The magnetization curve of the spin-(½, 2) Heisenberg cross-coupled ladder

Each cell n ∈ ℤ has spins aₙ and bₙ of lengths ½ and 2 (ħ = 1), and

H = H₀ − h Sᶻ_total, with H₀ = Σₙ [−aₙ·aₙ₊₁ − bₙ·bₙ₊₁ + 0.75 aₙ·bₙ + aₙ·bₙ₊₁ + bₙ·aₙ₊₁].

Bound M, the ground state's Sᶻ per cell, for h ≥ 0.

Bounds on energies, M and h are rounded outwards (lower ones down, upper ones up). Widths come from the printed bounds.

Let e(h) be the ground-state energy per cell. At h = 4.8, the translates of

K = 0.5 a₁·a₂ − 1.5 a₂·a₃ − b₁·b₂ + 0.75 a₂·b₂ + a₁·b₂ + b₂·a₃ − 1.75 aᶻ₁ − 1.55 aᶻ₂ − 1.5 aᶻ₃ + 0.25 bᶻ₁ − 5.05 bᶻ₂

add up to H. The lowest sectors of K begin at −13.642 for total Sᶻ = 3/2 (28 states), −14.671 for 5/2 (20), −14.689 for 7/2 (12) and −14.303 for 9/2 (5). So e(4.8) ≥ −14.689.

Below, L ≤ e comes in the same way from clusters of up to seven spins, with optimized weights. These are separate certificates, which are not printed, and L(4.8) = −14.6 improves on the bound from K. A matrix-product state with ⟨H₀⟩ ≤ ε and magnetization m (both rounded safely) gives e ≤ U = ε − hm, rounded up. Reversing all spins shows that M ≥ 0 for h > 0. A ground state at h is a trial state at h′, so (h′ − h)M ≤ U(h) − L(h′), and the best h′ on each side gives the last column. A cluster certificate proves M = 2.5 for h > 6.876.

h | ε | m | U | L | proved M
0 | −7.3609 | 1.5 | −7.3609 | −7.409 | within ±1.51
0.6 | −7.3609 | 1.5 | −8.2609 | −8.296 | 1.419 to 1.510
1.2 | −7.3609 | 1.5 | −9.1609 | −9.196 | 1.459 to 1.511
1.8 | −7.3609 | 1.5 | −10.0609 | −10.098 | 1.473 to 1.514
2.4 | −7.3609 | 1.5 | −10.9609 | −11.003 | 1.480 to 1.517
3 | −7.3609 | 1.5 | −11.8609 | −11.904 | 1.485 to 1.522
3.6 | −7.3609 | 1.5 | −12.7609 | −12.8 | 1.488 to 1.533
4.2 | −7.3609 | 1.5 | −13.6609 | −13.697 | 1.490 to 1.566
4.8 | −7.2559 | 1.5219 | −14.561 | −14.6 | 1.49 to 1.78
5.4 | −5.822 | 1.8045 | −15.5663 | −15.626 | 1.61 to 2.03
6 | −4.4122 | 2.0518 | −16.723 | −16.783 | 1.82 to 2.25
6.6 | −2.7731 | 2.3118 | −18.0309 | −18.073 | 2.07 to 2.45
7.2 | −1.5 | 2.5 | −19.5 | −19.5 | 2.5

The trial energy −7.3609 − 1.5h exceeds L(0) by at most 0.0481 and L(4.8) by at most 0.0391, so 1.5 − 0.0481/h ≤ M ≤ 1.5 + 0.0391/(4.8 − h) in between. For 1.05 ≤ h ≤ 3.15, this keeps M within 1.454 to 1.524, where 3/2 is 3/5 of saturation. The trial state at h = 0 has, averaged over n, ⟨aᶻₙ⟩ = −0.442, ⟨bᶻₙ⟩ = 1.942, ⟨aₙ·aₙ₊₁⟩ = 0.240, ⟨bₙ·bₙ₊₁⟩ = 3.961, ⟨aₙ·bₙ⟩ = −1.149, ⟨aₙ·bₙ₊₁⟩ = −1.149 and ⟨bₙ·aₙ₊₁⟩ = −1.149.

At h = 2.4, the rows 0.6 and 4.8 give (−8.296 + 10.9609)/1.8 ≤ M ≤ (−10.9609 + 14.6)/2.4. That interval depends on the cluster (a run of sites in the order a₁, b₁, a₂, …) as follows. The row a₁…a₃ beats the −14.689 of K on the same cluster, because K has simple weights in place of the optimal ones.

best of up to three clusters of each length, by the sum of both L | L(0.6) | L(4.8) | M(2.4) | width, as a part of saturation | time
a₁…b₂ | −8.64701 | −14.94701 | 1.28 to 1.67 | 16% | 0.05 s
a₁…a₃ | −8.561 | −14.666 | 1.33 to 1.55 | 8.8% | 0.1 s
a₁…b₃ | −8.362 | −14.663 | 1.443 to 1.543 | 4.0% | 0.5 s
first table (up to 7 spins) | −8.296 | −14.6 | 1.480 to 1.517 | 1.5% | 2 s

The rounded table can't prove an exactly flat plateau, but it limits how wide one can be. A state of magnetization M has ⟨H₀⟩ ≥ L + hM for every row of the first table. To be a ground state it must lie at or below every trial energy, which is possible only between the fields listed here for chosen values of M.

M | ⟨H₀⟩ ≥ | lowest h | highest h
1/2 | −7.409 | 0 | (−7.3609 + 7.409)/(1.5 − 0.5) ≤ 0.05
3/2 | −7.396 | 0 | (−5.822 + 7.396)/(1.8045 − 1.5) ≤ 5.17